The spinless Salpeter equation for a particle of mass 1 in the cut-off Coulomb potential

In the continuum in three dimensions (ħ = c = 1), H = √(p² + 1) + V(r), with V = −0.4/(r + 0.2). Bound the lowest level E for ℓ = 0, 1 and 3. Gaps are relative to the binding energy below 1.

Bounds are rounded outwards (lower ones down, upper ones up); those from the best φ have an extra margin of 10⁻⁸. Gaps and other percentages come from the printed numbers.

Two local substitutes for the root give lower bounds. One is Herbst's inequality, which in the sector ℓ is |p| ≥ C/r with C = 2Γ(ℓ/2 + 1)²/Γ(ℓ/2 + ½)². It's applied after √(p² + 1) ≥ s|p| + √(1 − s²) for any s in [0, 1]. The other uses that the square root is operator monotone: for any φ(r), 1 + p² ≥ M = 1 + φ′ + (2ℓ + 2)φ/r − φ², so H ≥ V + √M if M ≥ 0. From above, the root lies below each tangent (1 + p² + μ²)/(2μ), which gives a Schrödinger operator, and Ritz's method can take it exactly in momentum space. All bounds are proved in interval arithmetic. Brackets show the gap to the best bound on the other side.

For ℓ = 0, where the binding energy is about 0.0692 (uncertified):
- With C = 2/π and s = 0.47, V + 0.47C/r ≥ −0.03652, with its minimum at r ≈ 1.3, and the mass adds about 0.88267, so E ≥ 0.8461 (122%).
- φ = 0.37 gives M = 0.74/r + 0.8631 and E ≥ 0.9284 (3.4%), tightest at r ≈ 2.8.
- φ = 0.3 + 0.0665r/√(1 + r²) gives M = 0.6/r + 0.91 + 0.1995/√(1 + r²) − 0.0399r/√(1 + r²) − 0.00442225r²/(1 + r²) − 0.0665r²/(1 + r²)^(3/2) and E ≥ 0.9296 (1.7%), tightest at r ≈ 0.65 and 3.8.
- The best φ solves a Klein–Gordon problem: a validated node count shows 1 + p² ≥ max(0.9302 − V, 0)², so E ≥ 0.93020 (0.82%).
- The nonrelativistic tangent μ = 1 adds 1 to the level of p²/2 + V, at most −0.064482, so E ≤ 0.93552 (7.7%).
- The tangent μ = 1.058 adds about 1.001590 to the level of p²/2.116 + V, at most −0.067584, so E ≤ 0.93401 (5.5%).
- The radial function e^(−0.38r) has ⟨V⟩ ≈ −0.134837 and ⟨p²⟩ = 0.1444, so Jensen's inequality would put its kinetic term below 1.069767. Its momentum density, ∝ p²/(p² + 0.1444)⁴, gives about 1.065693, so E ≤ 0.93086 (0.95%).
- Polynomials of 4, 6 and 8 terms times e^(−0.6r) give E ≤ 0.9308060, 0.9307703 and 0.9307695 (0.9 s).
So 0.93020 ≤ E ≤ 0.9307695, a gap of 0.82%. The last Ritz step gained 0.14% of that.

For ℓ = 1, where the binding energy is about 0.0194 (uncertified):
- With C = π/2 and s = 0.24, V + 0.24C/r ≥ −0.00171, with its minimum at r ≈ 6.7, and the mass adds about 0.97077, so E ≥ 0.9690 (60%).
- φ = 0.196 gives M = 0.784/r + 0.961584 and E ≥ 0.980579 (0.12%), tightest at r ≈ 8.9.
- φ = 0.169 + 0.027r/√(1 + r²) gives M = 0.676/r + 0.971439 + 0.135/√(1 + r²) − 0.009126r/√(1 + r²) − 0.000729r²/(1 + r²) − 0.027r²/(1 + r²)^(3/2) and E ≥ 0.980592 (0.057%), tightest at r ≈ 11.
- The best φ gives E ≥ 0.9805964 (0.034%).
- The nonrelativistic tangent μ = 1 adds 1 to the level of p²/2 + V, at most −0.01902487, so E ≤ 0.9809752 (2.0%).
- The tangent μ = 1.019 adds about 1.00017713 to the level of p²/2.038 + V, at most −0.01936905, so E ≤ 0.9808081 (1.1%).
- The radial function r e^(−0.2r) has ⟨V⟩ ≈ −0.03897319 and ⟨p²⟩ = 0.04, so Jensen's inequality would put its kinetic term below 1.01980391. Its momentum density, ∝ p⁴/(p² + 0.04)⁶, gives about 1.01958111, so E ≤ 0.9806080 (0.060%).
- Polynomials of 4, 6 and 8 terms times r e^(−0.3r) give E ≤ 0.98061194, 0.98060321 and 0.98060304 (1.3 s).
So 0.9805964 ≤ E ≤ 0.98060304, a gap of 0.034%. The last Ritz step gained 2.6% of that.

For ℓ = 3, where the binding energy is about 0.00496 (uncertified):
- With C = 9π/8 and s = 0.12, V + 0.12C/r ≥ 0, with its minimum at r → ∞, and the mass adds about 0.992774, so E ≥ 0.99277 (46%).
- φ = 0.099501 gives M = 0.796008/r + 0.990099550999 and E ≥ 0.99503718 (0.0024%), tightest at r ≈ 39.
- The best φ gives E ≥ 0.995037269 (0.00057%).
- The nonrelativistic tangent μ = 1 adds 1 to the level of p²/2 + V, at most −0.0049438890, so E ≤ 0.995056111 (0.38%).
- The tangent μ = 1.0049 adds about 1.0000119465 to the level of p²/2.0098 + V, at most −0.0049678430, so E ≤ 0.995044104 (0.14%).
- The radial function r³ e^(−0.1r) has ⟨V⟩ ≈ −0.00994323508 and ⟨p²⟩ = 0.01, so Jensen's inequality would put its kinetic term below 1.0049875622. Its momentum density, ∝ p⁸/(p² + 0.01)¹⁰, gives about 1.00498060514, so E ≤ 0.995037371 (0.0021%).
- Polynomials of 4, 6 and 8 terms times r³ e^(−0.1r) give E ≤ 0.99503729889, 0.99503729779 and 0.99503729749 (1.3 s).
So 0.995037269 ≤ E ≤ 0.99503729749, a gap of 0.00057%. The last Ritz step gained 1.1% of that.

The step from ℓ = 0 to ℓ = 1 is therefore between 0.04982 and 0.05041.